Handy–Bessis bounds for the potential −3/r − r² inside a hard wall at r = 1 (two dimensions, ℓ = 3)

A particle in two dimensions has H = ½p² + V(r) inside a hard wall at r = 1, with V = −3/r − r² and ħ = m = 1. Its angular momentum is ℓ = 3. Bound the lowest level of this sector, E₀.

Bounds, including derived ones, are rounded outwards (lower ones down, upper ones up). Widths and widening factors come from the printed numbers.

The reduced radial function u obeys −0.5u″ + Uu = Eu, with U = 4.375r⁻² − 3r⁻¹ − r², and vanishes at the origin like r^(7/2). The lowest state has no node, so μₜ = ∫rᵗ Gu dr, with G = r^(7/2), are the moments of a positive measure. For a test function Gh, (H − E)Gh = GR with
  R = −0.5h″ − 3.5r⁻¹h′ + (−r² − 3r⁻¹ − E)h.
At E = E₀, ∫GRu dr = −σh(1), where σ = 0.5r^(7/2) |u′| at r = 1. Taking h = rᵗ gives
  −μₜ₊₂ − Eμₜ − 3μₜ₋₁ − 0.5t(t + 6)μₜ₋₂ + σ = 0
With μ₀ = 1, in terms of E, μ₁, μ₋₁ and μ₂,
  σ = E + 3μ₋₁ + μ₂
  μ₃ = −3 + E − Eμ₁ − 0.5μ₋₁ + μ₂
  μ₄ = −8 + E − 3μ₁ + 3μ₋₁ + μ₂ − Eμ₂
  μ₅ = 4E − E² − 13.5μ₁ + E²μ₁ + 3μ₋₁ + 0.5Eμ₋₁ − 2μ₂ − Eμ₂

Their Hankel matrix must be positive, also when weighted by r⁻¹ − 1. For instance,
  μ₁μ₃ − μ₂² = −3μ₁ + Eμ₁ − Eμ₁² + μ₁μ₂ − 0.5μ₁μ₋₁ − μ₂² ≥ 0
  μ₂μ₄ − μ₃² = −9 + 6E − E² − 6Eμ₁ + 2E²μ₁ − 2μ₂ − Eμ₂ − 3μ₋₁ + Eμ₋₁ − E²μ₁² − 3μ₁μ₂ + 2Eμ₁μ₂ − Eμ₁μ₋₁ − Eμ₂² + 4μ₂μ₋₁ − 0.25μ₋₁² ≥ 0
Where that fails, some h has R > 0 and is not negative at a wall, which the integral above forbids at E₀. At E = 13.5,
  h = r² − 2.3r + 1.301
  h′ = 2r − 2.3
  h″ = 2
  R = −r⁴ + 2.3r³ − 14.801r² + 28.05r − 18.6635 + 4.147r⁻¹
R is positive for 0 < r < 1. As h > 0 too, the local energy E + R/h exceeds E, and E₀ > 13.5 (Barta).
At E = 15.08,
  h = −r⁴ + 3r³ − 2.1r² − 1.071r + 1.17105
  h′ = −4r³ + 9r² − 4.2r − 1.071
  h″ = −12r² + 18r − 4.2
  R = r⁶ − 3r⁵ + 17.18r⁴ − 41.169r³ + 41.49695r² − 18.04932r + 2.353566 + 0.23535r⁻¹
R is positive for 0 < r < 1, with minimum 0.0010 at r ≈ 0.865. Also h > 0, so E₀ > 15.08.
At E = 15.3,
  h = r⁴ − 3.07r³ + 2.4r² + 0.64r − 0.96996
  h′ = 4r³ − 9.21r² + 4.8r + 0.64
  h″ = 12r² − 18.42r + 4.8
  R = −r⁶ + 3.07r⁵ − 17.7r⁴ + 43.331r³ − 46.54004r² + 24.453r − 6.279612 + 0.66988r⁻¹
R is positive for 0 < r < 1, with minimum 8.6×10⁻⁴ at r ≈ 0.693. Here h(1) = 0.00004, and h changes sign just inside the wall. Kept only where h < 0, so that hR < 0, the test function is a trial state of energy below E, so E₀ < 15.3.
The table has the best bounds found as more moments are used, each with an exactly checked h. Diagonalization guides the search for E. The interval's width is relative to the first excitation energy in this sector, E₁ − E₀ ≈ 26.2.

moments up to | matrix size | E₀ | width | seconds
r² | 2 | none | — | 0.01
r⁴ | 3 | ≥ 14.0 | — | 0.02
r⁶ | 4 | [15.101, 15.26] | 0.0061 | 0.03
r⁸ | 5 | [15.1480, 15.1522] | 1.6×10⁻⁴ | 0.04
r¹⁰ | 6 | [15.150856, 15.150910] | 2.1×10⁻⁶ | 0.06
r¹² | 7 | [15.1508729, 15.1508732] | 1.1×10⁻⁸ | 0.07

With moments up to r⁶: leaving out the matrix weighted by r⁻¹ − 1 widens the interval to [15.101, 18.3], by a factor of 20.

Let E* be the lowest level for ℓ = 4. With test functions r^(9/2) h,
  R = −0.5h″ − 4.5r⁻¹h′ + (−r² − 3r⁻¹ − E)h
  −μₜ₊₂ − Eμₜ − 3μₜ₋₁ − 0.5t(t + 8)μₜ₋₂ + σ = 0
  σ = E + 3μ₋₁ + μ₂
  μ₃ = −3 + E − Eμ₁ − 1.5μ₋₁ + μ₂
  μ₄ = −10 + E − 3μ₁ + 3μ₋₁ + μ₂ − Eμ₂
At E = 23.66,
  h = −r⁴ + 2.7r³ − 1.3r² − 1.686r + 1.28603
  h′ = −4r³ + 8.1r² − 2.6r − 1.686
  h″ = −12r² + 16.2r − 2.6
  R = r⁶ − 2.7r⁵ + 24.96r⁴ − 59.196r³ + 45.37197r² − 0.75924r − 12.3694698 + 3.72891r⁻¹
R is positive for 0 < r < 1, with minimum 7.1×10⁻⁴ at r ≈ 0.914. Also h > 0, so E* > 23.66.
At E = 24.3,
  h = r⁴ − 3r³ + 2.4r² + 0.33r − 0.72999
  h′ = 4r³ − 9r² + 4.8r + 0.33
  h″ = 12r² − 18r + 4.8
  R = −r⁶ + 3r⁵ − 26.7r⁴ + 69.57r³ − 72.59001r² + 34.281r − 7.251243 + 0.70497r⁻¹
R is positive for 0 < r < 1, with minimum 5.0×10⁻⁴ at r ≈ 0.780. Here h(1) = 0.00001, and h changes sign just inside the wall, so E* < 24.3.
Moments up to r¹² put E* in [23.8425303, 23.8425339], and E* − E₀ in [8.6916571, 8.6916610].